A one-dimensional cluster ABCD with contact forces

The real line holds one particle A of mass 3, one particle B of mass 9, one particle C of mass 2 and one particle D of mass 1. H = Σpᵢ²/2mᵢ + Σgᵢⱼδ(xᵢ − xⱼ) over six pairs (ħ = 1), where g(AB) = 0, g(AC) = −2, g(AD) = 0, g(BC) = 0, g(BD) = −1 and g(CD) = −2. Is ABCD stable, and where is the bottom E of its spectrum?

Decimal bounds, including those on the margin of stability, are rounded outwards (lower ones down, upper ones up). Percentages come from the printed bounds.

A pair of reduced mass μ has the cusp exp(−κ|x|), with κ = −μg: κ(AB) = 0 × 9/4 = 0, κ(AC) = 2 × 6/5 = 12/5, κ(AD) = 0 × 3/4 = 0, κ(BC) = 0 × 18/11 = 0, κ(BD) = 1 × 9/10 = 9/10 and κ(CD) = 2 × 2/3 = 4/3. So AC is bound at −½ × 12/5 × 2 = −12/5, BD is bound at −½ × 9/10 × 1 = −9/20 and CD is bound at −½ × 4/3 × 2 = −4/3.

Hall–Post: the internal kinetic energy is the sum of the pairs' relative ones with weights (mᵢ + mⱼ)/15, and each weight divides that pair's energy. That gives E ≥ −(12/5)/(1/3) − (9/20)/(2/3) − (4/3)/(1/5) = −349/24 ≥ −14.5417.

Barta: E is at least the least Hψ/ψ of any positive ψ. The product ψ of the six cusps cancels every δ, and decays in each gap at the rate a = Σκ of the pairs spanning it. With vᵢ = −∂ᵢ ln ψ/mᵢ, the twelve orderings up to reflection have
ordering | a | v | Hψ/ψ = −Σ½mv² | probability, rounded to sum to 1
ABCD | 12/5, 33/10, 67/30 | −4/5, −1/10, 8/15, 67/30 | −227/60 | 0.0407
ABDC | 12/5, 33/10, 56/15 | −4/5, −1/10, −13/30, 28/15 | −55/12 | 0.0244
ACBD | 12/5, 4/3, 67/30 | −4/5, 8/15, −1/10, 67/30 | −227/60 | 0.1008
ACDB | 12/5, 4/3, 9/10 | −4/5, 8/15, 13/30, 1/10 | −83/60 | 0.2500
ADBC | 12/5, 139/30, 56/15 | −4/5, −67/30, 1/10, 28/15 | −419/60 | 0.0173
ADCB | 12/5, 139/30, 9/10 | −4/5, −67/30, 28/15, 1/10 | −419/60 | 0.0719
BACD | 9/10, 33/10, 67/30 | −1/10, −4/5, 8/15, 67/30 | −227/60 | 0.1086
BADC | 9/10, 33/10, 56/15 | −1/10, −4/5, −13/30, 28/15 | −55/12 | 0.0649
BCAD | 9/10, 139/30, 67/30 | −1/10, −28/15, 4/5, 67/30 | −419/60 | 0.0773
BDAC | 9/10, 4/3, 56/15 | −1/10, −13/30, −4/5, 28/15 | −55/12 | 0.1607
CABD | 56/15, 4/3, 67/30 | −28/15, 4/5, −1/10, 67/30 | −419/60 | 0.0648
CBAD | 56/15, 139/30, 67/30 | −28/15, −1/10, 4/5, 67/30 | −419/60 | 0.0186
The least value, in ADBC, ADCB, BCAD, CABD and CBAD, proves E ≥ −419/60 ≥ −6.9834. The probabilities go as 1/Πa, and averaging with their unrounded values gives E ≤ −251/60 ≤ −4.1833.

The v need not be a gradient. Squaring ∂ᵢ + mᵢvᵢ proves E ≥ −max Σ½mv² whenever the separation speeds of two neighbours, before and after their exchange, add up to at least −2g: 0 for AB, 4 for AC, 0 for AD, 0 for BC, 2 for BD and 4 for CD. The optimum rounds to this, with v reversed and negated in mirror images.
ordering | v | Σ½mv²
ABCD | −0.88, −0.13, 0.64, 2.49 | 4.7473
ABDC | −0.76, −0.16, −0.21, 1.94 | 4.76725
ACBD | −1.05, 0.71, −0.06, 2.28 | 4.77325
ACDB | −1.55, 0.01, 0.77, 0.43 | 4.73235
ADBC | −0.69, −1.93, 0.12, 1.46 | 4.773
ADCB | −0.8, −1.76, 1.48, 0.14 | 4.7874
BACD | −0.14, −0.89, 0.81, 2.38 | 4.76465
BADC | −0.13, −0.73, −0.49, 1.94 | 4.75905
BCAD | −0.11, −1.53, 0.77, 1.73 | 4.78115
BDAC | −0.3, −0.17, −0.41, 2.03 | 4.7925
CABD | −1.57, 0.67, −0.07, 1.8 | 4.7803
CBAD | −1.51, −0.09, 0.65, 1.89 | 4.73635
In CABD, for instance, CA has 2.24 + 1.76 = 4 with ACBD, AB has −0.74 + 0.74 = 0 with CBAD and BD has 1.87 + 0.13 = 2 with CADB. Hence E ≥ −4.7925.

For an upper bound, let the rate in a gap depend freely on the two groups that it separates: a = 3.1 for A–BCD, 1.8 for B–ACD, 3.8 for C–ABD, 2.1 for D–ABC, 3.7 for AB–CD, 2.3 for AC–BD and 4.7 for AD–BC.
ordering | probability | v | Σ½mv² | contacts Σga
ABCD | 0.0719 | −31/30, −1/15, 0.8, 2.1 | 4.467 | −4.2
ABDC | 0.0397 | −31/30, −1/15, −0.1, 1.9 | 5.237 | −3.7 − 7.6 = −11.3
ACBD | 0.1157 | −31/30, 0.4, 1/45, 2.1 | 3.969 | −6.2 − 2.1 = −8.3
ACDB | 0.1350 | −31/30, 0.4, 0.5, 0.2 | 2.067 | −6.2 − 4.6 − 1.8 = −12.6
ADBC | 0.0313 | −31/30, −1.6, 0.1, 1.9 | 6.537 | −4.7
ADCB | 0.0660 | −31/30, −1.6, 1.45, 0.2 | 5.164 | −9.4
BACD | 0.1238 | −0.2, −19/30, 0.8, 2.1 | 3.627 | −7.4 − 4.2 = −11.6
BADC | 0.0684 | −0.2, −19/30, −0.1, 1.9 | 4.397 | −7.6
BCAD | 0.0975 | −0.2, −1.45, 13/15, 2.1 | 5.614 | −9.4
BDAC | 0.1101 | −0.2, −0.5, −0.5, 1.9 | 4.290 | −1.8 − 7.6 = −9.4
CABD | 0.0944 | −1.9, 0.5, 1/45, 2.1 | 6.192 | −7.6 − 2.1 = −9.7
CBAD | 0.0462 | −1.9, −0.1, 13/15, 2.1 | 6.987 | 0
The unrounded entries give E ≤ −4.5132, and sums of 3, 8 and 24 such functions give −4.5426, −4.5773 and −4.5990 (0.82 s).

Against E ≤ −4.5990, relative gaps are 216% for Hall–Post, 52% for Barta and 3.7% for the unrounded v, whose bound is −4.7696 (10 ms). Uncertified, the optimum's multipliers (and the trial state) give probability 0.121 (0.120) to BACD, 0.077 (0.117) to ACDB and 0.131 (0.114) to ACBD, the trial state's three likeliest orderings, while ⟨δ⟩ is 0.79 (1.04) for AB, 2.51 (2.47) for AC, 1.06 (1.11) for AD, 0.89 (1.09) for BC, 1.35 (1.24) for BD and 1.59 (1.51) for CD.

The same bound on the fragments gives thresholds of at least −3.9260 for B + ACD, −57/20 for AC + BD, at least −2.4001 for D + ABC, at least −2.1092 for A + BCD, −4/3 for AB + CD, at least −0.4501 for C + ABD and 0 for AD + BC. So ABCD is stable, by at least 0.6730, or about 15% of |E|.